Ising chain, with J₁, J₂, J₃, J₄, K and h

An infinite chain has spins σ = ±1. The energy is the sum over i of w = J₁σᵢ₋₁σᵢ + J₂σᵢ₋₂σᵢ + J₃σᵢ₋₃σᵢ + J₄σᵢ₋₄σᵢ + Kσᵢ₋₄σᵢ₋₃σᵢ₋₁σᵢ − hσᵢ. Bound the least energy per site, E₀, over all sequences, for (J₁, J₂, J₃, J₄, K, h) = (1, 4, 2, −1, −2, 7) and (3, 2, 1, 1, 1, 3).

A sequence is a walk v → v′ on 16 states, the last four symbols, and w(x) is the cost of appending x. For any function u, u(v′) − u(v) telescopes, so E₀ ≥ min [w + u(v′) − u(v)] over all steps. Any cycle's mean cost is an upper bound, and the best u reaches the minimum mean cycle.

For (1, 4, 2, −1, −2, 7), no step is cheaper than appending + to +−−−, so E₀ ≥ −1 − 4 − 2 − 1 − 2 − 7 = −17. Let fₖ(v) = min [w + fₖ₋₁(v′)], with f₀ = 0, be the least cost of k steps from v.

v | w(+) | w(−) | f₁ | f₂ | f₃ | f₄
++++ | −3 | 3 | −3 | −6 | −9 | −16
+++− | −1 | 1 | −1 | −12 | −19 | −24
++−+ | −11 | 11 | −11 | −14 | −17 | −22
++−− | −9 | 9 | −9 | −20 | −25 | −28
+−++ | −3 | 3 | −3 | −6 | −11 | −18
+−+− | −9 | 9 | −9 | −14 | −17 | −20
+−−+ | −11 | 11 | −11 | −16 | −19 | −20
+−−− | −17 | 17 | −17 | −30 | −35 | −38
−+++ | 3 | −3 | −3 | −4 | −15 | −22
−++− | −3 | 3 | −3 | −14 | −17 | −22
−+−+ | −5 | 5 | −5 | −8 | −11 | −16
−+−− | −11 | 11 | −11 | −22 | −27 | −30
−−++ | −5 | 5 | −5 | −8 | −9 | −20
−−+− | −3 | 3 | −3 | −8 | −19 | −24
−−−+ | −13 | 13 | −13 | −18 | −21 | −22
−−−− | −11 | 11 | −11 | −24 | −29 | −32

Cutting the walk into free pieces of k steps gives E₀ ≥ min fₖ/k = −17, −15, −35/3, −19/2. Karp's algorithm finds the cycle (+++−−), which gives E₀ ≤ −27/5, leaving gaps of 71%, 59%, 38%, 25%. Gaps are relative to the full range of the energy per site, from the minimum to the maximum mean cycle, 82/5. Take u = min [fₖ + (27/5)k] over k = 0 to 4. Then no excess Δ = w + u(v′) − u(v) + 27/5 is negative:

v | u | Δ(+) | Δ(−)
++++ | 0 | 12/5 | 28/5
+++− | −14/5 | 8/5 | 0
++−+ | −28/5 | 0 | 92/5
++−− | −46/5 | 0 | 22/5
+−++ | 0 | 2 | 26/5
+−+− | −18/5 | 0 | 34/5
+−−+ | −28/5 | 0 | 96/5
+−−− | −96/5 | 0 | 142/5
−+++ | −2/5 | 44/5 | 0
−++− | −16/5 | 0 | 12/5
−+−+ | 0 | 2/5 | 34/5
−+−− | −56/5 | 0 | 42/5
−−++ | 0 | 0 | 36/5
−−+− | −14/5 | 26/5 | 0
−−−+ | −38/5 | 0 | 116/5
−−−− | −66/5 | 0 | 82/5

Δ vanishes along ++−− → +−−+ → −−++ → −+++ → +++− → ++−−, which repeats (+++−−), so E₀ = (J₁ − 3J₂ − 3J₃ + J₄ + K − h)/5 = −27/5. No other cycle ties. A cheapest fault, …(+++−−) +++−+++−− (+++−−)…, pays 8/5 on +++− → ++−+ and 2 on +−++ → −+++, or 18/5 in all. Now vary J₄ alone. As E₀ is concave, certificates at the crossings and limits (not shown) prove the whole table.

a ground state | E₀ | range
(+++−) | (2J₄ − 7)/2 | J₄ ≤ −17/8
(+++−−) | (J₄ − 26)/5 | −17/8 ≤ J₄ ≤ 3/8
(+++−−−) | (−15 − J₄)/3 | 3/8 ≤ J₄ ≤ 33/8
(++++−−−) | (−24 − 5J₄)/7 | 33/8 ≤ J₄ ≤ 41/4
(++++−−−−) | (−1 − 2J₄)/2 | J₄ ≥ 41/4

For (3, 2, 1, 1, 1, 3), no step is cheaper than appending + to −−−−, so E₀ ≥ −3 − 2 − 1 − 1 − 1 − 3 = −11.

v | w(+) | w(−) | f₁ | f₂ | f₃ | f₄ | f₅ | f₆
++++ | 5 | −5 | −5 | −8 | −9 | −12 | −15 | −16
+++− | −3 | 3 | −3 | −4 | −7 | −10 | −11 | −14
++−+ | 1 | −1 | −1 | −4 | −7 | −8 | −11 | −12
++−− | −7 | 7 | −7 | −10 | −11 | −14 | −15 | −18
+−++ | 1 | −1 | −1 | −4 | −5 | −8 | −11 | −12
+−+− | −3 | 3 | −3 | −6 | −7 | −10 | −11 | −14
+−−+ | −3 | 3 | −3 | −4 | −7 | −8 | −11 | −14
+−−− | −7 | 7 | −7 | −10 | −11 | −14 | −15 | −18
−+++ | 1 | −1 | −1 | −4 | −7 | −8 | −11 | −14
−++− | −3 | 3 | −3 | −4 | −7 | −10 | −11 | −14
−+−+ | −3 | 3 | −3 | −4 | −7 | −8 | −11 | −14
−+−− | −7 | 7 | −7 | −10 | −11 | −14 | −15 | −18
−−++ | 1 | −1 | −1 | −4 | −5 | −8 | −11 | −12
−−+− | −7 | 7 | −7 | −10 | −11 | −14 | −15 | −18
−−−+ | −3 | 3 | −3 | −4 | −7 | −8 | −11 | −14
−−−− | −11 | 11 | −11 | −14 | −15 | −18 | −19 | −22

So E₀ ≥ min fₖ/k = −11, −7, −5, −9/2, −19/5, −11/3. Karp's algorithm finds the cycle (++−+−), which gives E₀ ≤ −11/5, leaving gaps of 67%, 36%, 21%, 17%, 12%, 11%. Gaps are relative to the full range, 66/5. Take u = min [fₖ + (11/5)k] over k = 0 to 6. Then no excess Δ = w + u(v′) − u(v) + 11/5 is negative:

v | u | Δ(+) | Δ(−)
++++ | −4 | 36/5 | 0
+++− | −6/5 | 0 | 4/5
++−+ | −2/5 | 18/5 | 0
++−− | −28/5 | 0 | 46/5
+−++ | 0 | 12/5 | 0
+−+− | −8/5 | 0 | 6/5
+−−+ | −4/5 | 0 | 2/5
+−−− | −28/5 | 0 | 26/5
−+++ | −4/5 | 0 | 4/5
−++− | −6/5 | 0 | 4/5
−+−+ | −4/5 | 0 | 22/5
−+−− | −28/5 | 0 | 46/5
−−++ | 0 | 12/5 | 0
−−+− | −28/5 | 0 | 46/5
−−−+ | −4/5 | 0 | 2/5
−−−− | −48/5 | 0 | 66/5

Δ vanishes along +−+− → −+−+ → +−++ → −++− → ++−+ → +−+−, which repeats (++−+−), so E₀ = (J₂ + J₃ + K − 3J₁ − 3J₄ − h)/5 = −11/5. No other cycle ties. A cheapest fault, …(++−+−) ++−−++−+− (++−+−)…, pays 4/5 on −++− → ++−−. Now vary h ≥ 0 alone.

a ground state | E₀ | range
(++−−) | −2 | 0 ≤ h ≤ 2
(++−+−) | (−8 − h)/5 | 2 ≤ h ≤ 9/2
(++++−+−) | (−4 − 3h)/7 | 9/2 ≤ h ≤ 8
(++++−) | (4 − 3h)/5 | 8 ≤ h ≤ 18
(+) | 8 − h | h ≥ 18